Spectral gap of a quantum graph with 14 vertices and 18 wires

The wires are AB, AD, AK, BC, BE, BI, CD, CI, DF, EF, EG, FH, FI, GJ, GL, HJ, HM, JN of length 1. The Hamiltonian is −d²/dx², with ψ continuous and outgoing slopes that add up to zero at each vertex, so λ₁ = 0. Bound the gap λ₂. Which wire's length matters most?

Bounds are rounded outwards (lower ones down, upper ones up). Percentages and ratios come from the printed bounds.

Cutting AK, GL, HM or JN disconnects the graph, so rearrangement compares it only with an interval of the same length 18 (Nicaise): λ₂ ≥ π²/324 ≥ 0.0304.

From above, take ψ linear on each wire, with A = −8, B = −5, C = −6, D = −6, E = 1, F = −1, G = 8, H = 7, I = −5, J = 10, K = −9, L = 9, M = 8, N = 12.

wire | ℓ | ∫ψ′² | ∫ψ | ∫ψ²
AB | 1 | 9 | −13/2 | 43
AD | 1 | 4 | −7 | 148/3
AK | 1 | 1 | −17/2 | 217/3
BC | 1 | 1 | −11/2 | 91/3
BE | 1 | 36 | −2 | 7
BI | 1 | 0 | −5 | 25
CD | 1 | 0 | −6 | 36
CI | 1 | 1 | −11/2 | 91/3
DF | 1 | 25 | −7/2 | 43/3
EF | 1 | 4 | 0 | 1/3
EG | 1 | 49 | 9/2 | 73/3
FH | 1 | 64 | 3 | 43/3
FI | 1 | 16 | −3 | 31/3
GJ | 1 | 4 | 9 | 244/3
GL | 1 | 1 | 17/2 | 217/3
HJ | 1 | 9 | 17/2 | 73
HM | 1 | 1 | 15/2 | 169/3
JN | 1 | 4 | 11 | 364/3
all | 18 | 229 | −1/2 | 2284/3

With its mean removed, λ₂ ≤ 229/(2284/3 − (−1/2)²/18) = 16488/54815 ≤ 0.3008.

On all such functions, ∫ψ′² − 0.27∫ψ² has the diagonal (2.73, 3.64, 2.73, 2.73, 2.73, 3.64, 2.73, 2.73, 2.73, 2.73, 0.91, 0.91, 0.91, 0.91) and the off-diagonals −1.045 for ℓ = 1. Of its pivots 2.73, 3.24, 2.39, 1.70, 2.29, 2.34, 2.12, 2.24, −1.18, 2.23, 0.935, 0.398, 0.434, 0.128, one is negative, so these functions' gap exceeds 0.27. The rest of a general ψ vanishes at the vertices, adds its energy without a cross term, and costs at least π². By Cauchy–Schwarz, 1/λ₂ ≤ 1/0.27 + 1/π², so λ₂ ≥ 0.2628. Dividing the wires into equal elements, the same two arguments give:

length | nodes | lower | upper | width/upper | time
1 | 14 | 0.2895 | 0.2984 | 3.0% | 2 ms
1/2 | 32 | 0.2908 | 0.2930 | 0.75% | 3 ms
1/4 | 68 | 0.29110 | 0.29165 | 0.19% | 5 ms
1/8 | 140 | 0.29117 | 0.29131 | 0.048% | 10 ms

On a wire of length ℓ, a solution of energy k² is fixed by its end values, which allows an exact count. The number of levels below k² is Σ⌊kℓ/π⌋ plus the number of negative Gaussian pivots of the vertex matrix with diagonal Σ cot kℓ and off-diagonals −1/sin kℓ.

Here every kℓ is below π, so only the pivots count.

k | pivots, A to N | count
0.53962 | 5.01, 5.92, 4.37, 3.05, 4.17, 4.16, 3.82, 4.03, −3.11, 3.90, 1.55, 0.667, 0.729, 9.5×10⁻⁵ | 1
0.53963 | 5.01, 5.92, 4.37, 3.05, 4.17, 4.16, 3.82, 4.03, −3.11, 3.90, 1.55, 0.667, 0.729, −1.3×10⁻⁵ | 2

The count alone gives 0.291189 ≤ λ₂ ≤ 0.291201, and its lower bound is 9.6 times the first one.

Shortening a wire cannot lower λ₂. Here each in turn loses a length of 1/2.

wire | trial ψ at its vertices | new λ₂ ≥ | new λ₂ ≤ | change of midpoint
FH | −1, 7 | 0.33628 | 0.33629 | +15%
EG | 1, 8 | 0.33362 | 0.33363 | +15%
BE | −5, 1 | 0.32101 | 0.32102 | +10%
DF | −6, −1 | 0.31216 | 0.31217 | +7.2%
FI | −1, −5 | 0.30452 | 0.30453 | +4.6%
AB | −8, −5 | 0.30386 | 0.30387 | +4.4%
HJ | 7, 10 | 0.31586 | 0.31587 | +8.5%
AD | −8, −6 | 0.30303 | 0.30304 | +4.1%
EF | 1, −1 | 0.29306 | 0.29307 | +0.64%
GJ | 8, 10 | 0.31296 | 0.31297 | +7.5%
JN | 10, 12 | 0.31668 | 0.31669 | +8.8%
AK | −8, −9 | 0.30445 | 0.30446 | +4.6%
BC | −5, −6 | 0.29803 | 0.29804 | +2.3%
CI | −6, −5 | 0.29840 | 0.29841 | +2.5%
GL | 8, 9 | 0.30465 | 0.30466 | +4.6%
HM | 7, 8 | 0.30093 | 0.30094 | +3.3%
BI | −5, −5 | 0.29625 | 0.29626 | +1.7%
CD | −6, −6 | 0.29813 | 0.29814 | +2.4%

Among these, the largest rise is 15%, for FH.